Bounds on the strength of the ⁶A₁ → ⁶B₁ line of sextet MnH⁺

MnH⁺ has a bond of 1.61 Å, with z pointing from Mn to H. Ĥ is the Coulomb Hamiltonian of 7 electrons (18 more are frozen) in 7 orbitals: 6σ² 1δ² 3π² 7σ¹ of Hartree–Fock (ROHF) in def2-TZVP, and the virtual combination closest to the MINAO space. Its rounded integrals define a finite-basis problem, not the continuum one. Energies are in mEh, with totals counted from E(ROHF) = −1150.145 Eh. The spin-averaged Fock levels are 6σ −646 (68% on H), 1δ −431 (100% on Mn), 3π −427 (100% on Mn), 7σ −414 (98% on Mn) and 8σ −143 (71% on Mn). Percentages are uncertified weights of orbitals on atoms and, below, of vectors in excitations i → a of the ROHF determinant (only the largest are listed). The active orbitals are then relaxed to minimize the mean energy of the two states below (CASSCF), and keep their names.

ψ₀ is the lowest of 18 ⁶A₁ states and ψ₁ the lowest of 10 ⁶B₁ states (in C₂v), ω above it. In the full point group, either may be one component of a degenerate level. Bound T = |⟨ψ₁|Σx|ψ₀⟩|, with the sum over electrons, in bohr, and this component's oscillator strength f = ⅔ωT² (ω in Eh), given sharp floors under the next level of each symmetry. The trial pairs φ₀, φ₁ start from the determinant with ROHF's occupations and its best combination of single excitations (rank 0/1), and are improved by the Ritz method in their Krylov spaces. Bounds are rounded outwards. Widths are taken from the printed bounds; other table entries, intermediate steps and diagnostics use unrounded values.

As an exception, the bounds on f come from the printed ones on T and ω. The sines s₀ and s₁ and the margin e are rounded up, and the percentage after “at least” down.

ψ₁ is 87% 6σ → 3π, 6.2% 6σ² → 3π 8σ and 5.6% 6σ 7σ → 3π 8σ. The second levels, rounded down and proved by untimed Cholesky factorizations, are β = 152 for ⁶A₁ (60% 6σ → 7σ) and 327 for ⁶B₁ (65% 6σ 3π → 7σ 8σ). Filling the highest eigenvalues of x in these orbitals, 0.17, 0.004, 0, 0, 0 and −0.004, with 7 electrons gives ‖Σx‖ ≤ 0.4.

A trial state with mean energy E and spread σ is within an angle tan θ ≤ σ/(β − E) of its target; call the resulting sines s₀ and s₁. Let t = |⟨φ₁|Σx|φ₀⟩|, and let Δ_j = √(‖Σx φ_j‖² − t²) be the size of whatever else the operator makes of φ_j. Splitting each ψ along and across its φ, Cauchy–Schwarz puts T within e = s₁Δ₀ + s₀Δ₁ + s₀s₁‖Σx‖ of t cos θ₀ cos θ₁.

At Krylov 2, tan θ₀ ≤ 44.51/(152 + 0.2) and tan θ₁ ≤ 26.59/(327 − 188.5), so s₀ = 0.281 and s₁ = 0.189. There t = 0.1419, Δ₀ = 0.0830 (49% 6σ² → 3π 8σ and 30% 3π → 8σ) and Δ₁ = 0.0858 (52% 6σ → 8σ and 20% 6σ → 7σ). So e = 0.189×0.0830 + 0.281×0.0858 + 0.281×0.189×0.4 ≈ 0.061, and T lies between 0.9426×0.1419 − e and 0.1419 + e, in [0.07, 0.21]. Temple's corrections σ²/(β − E) are 13.0 and 5.10, which put ω in [183, 202] about E₁ − E₀ = 188.7.
trial pair | dimensions | ms | t | Δ₀ | Δ₁ | s₀ | s₁ | T | ω | f
rank 0/1 | 1/2 | 1 | 0.1577 | 0.0349 | 0.0669 | 0.688 | 0.847 | [0, 0.47] | [−22, 328] | ≤ 0.049
Krylov 2 | 2/2 | 0.2 | 0.1419 | 0.0830 | 0.0858 | 0.281 | 0.189 | [0.07, 0.21] | [183, 202] | [0.0005, 0.0060]
Krylov 4 | 4/4 | 0.5 | 0.1358 | 0.107 | 0.0957 | 0.0611 | 0.0174 | [0.127, 0.144] | [190.33, 190.97] | [0.00204, 0.00264]

At Krylov 4, 72% of e comes from the lower state's angle alone; the upper state is 143 below its β, and the lower one 158. T's interval, of first order in the errors, is 13% of its middle wide, while ω's, of second order, is 0.34%. This space has no diffuse or outer correlating orbitals, so the real line can lie far from the model's. The starting pair gives f = 0.00351, at least 32% too high.

Varying Mn–H, with new orbitals, Krylov 4 gives:
Mn–H | upper state | s₀ | s₁ | T | ω
1.40 Å | 90% 6σ → 3π | 0.0629 | 0.0106 | [0.134, 0.151] | [202.29, 203.02]
1.61 Å | 87% 6σ → 3π | 0.0611 | 0.0174 | [0.127, 0.144] | [190.33, 190.97]
1.80 Å | 86% 6σ → 3π | 0.0745 | 0.0264 | [0.110, 0.133] | [176.58, 177.45]
1.90 Å | 85% 6σ → 3π and 10% 6σ² → 3π 8σ | 0.0884 | 0.0341 | [0.098, 0.126] | [168.8, 170.0]

The energy ω falls at each step from 1.40 Å to 1.90 Å.